The dipole polarizability of a state bound exactly at threshold, in two dimensions

One particle moves in the 2D continuum with H = −½∇² + V and V = (128r² − 16)/(1 + r²)². The positive function ψ = (1 + r²)⁻⁸ solves Hψ = Eψ with E = 0, and so is the ground state. For W = r cos φ, bound α = 2⟨Wψ|(H − E)⁻¹|Wψ⟩/⟨ψ|ψ⟩ from both sides, using only averages in ψ. Bounds are rounded outwards. Widths are taken from the printed bounds; other table entries, intermediate steps and diagnostics use unrounded values.

As an exception, percentages come from the printed numbers.

The density ψ² has ⟨r²⟩ = 1/14 and ⟨r⁴⟩ = 1/91. With u = rψ′/ψ, ⟨u²⟩ = 32/17, ⟨u²r²⟩ = 48/119 and ⟨u²r⁴⟩ = 192/1547, and by parts ⟨2urᵏ⟩ = −(k + 2)⟨rᵏ⟩. The angular factor Y = cos φ has mean square 1/2, and −r²∇²Y = Y.

For a trial response Fψ, the energy above E is ½⟨|∇F|²⟩, so Hylleraas's principle reads α ≥ ⟨4FW − |∇F|²⟩. With F = f(r)Y this is (1/2)⟨4fr − f′² − f²/r²⟩. The best multiple of r gives Kirkwood's α ≥ (1/2)×(1/7)²/2 = 1/196 ≈ 0.005102. Adding r³ gives the matrix [2, 2/7; 2/7, 10/91] and source v = (1/7, 2/91), so f = 3r/44 + r³/44 and α ≥ (1/2)×(41/4004) = 41/8008 ≈ 0.0051198.

From above, take any flow J that carries the induced charge, −∇·(ψ²J) = 2ψ²W. Then ⟨4FW − |∇F|²⟩ = ⟨|J|² − |J − ∇F|²⟩, so α ≤ ⟨|J|²⟩ (Thomson's principle), with no need for a gap. For J = aY r̂ + br∇Y, any a(r) fixes b = 2r² + ra′ + (1 + 2u)a, and α ≤ (1/2)⟨a² + b²⟩. A purely angular flow gives α ≤ 2⟨r⁴⟩ = 2/91 ≈ 0.02198. For a = c, the bound is (1/2)[4/91 − 2×(3/7)c + Bc²], with B = 4×(32/17) − 2 = 94/17. At c = 51/658 it is α ≤ 643/119756 ≈ 0.005370. Two terms have B = [94/17, 90/119; 90/119, 326/1547] and the source 3v, so a = 3/44 + 3r²/44 and α ≤ 41/8008 ≈ 0.0051199.

With n terms on each side (powers 1, 3, 5, 7, … in f, and one lower in a):
n | ms | α ≥ | α ≤ | width/α
1 | 0.6 | 0.00510 | 0.00537 | 5.3%
2 | 1 | 41/8008 | 41/8008 | 0

The bounds meet, so J = ∇F and α is exact. Kirkwood's value, 1/196, is 0.35% too low. The continuum starts at E itself, so no bound that divides by a gap applies.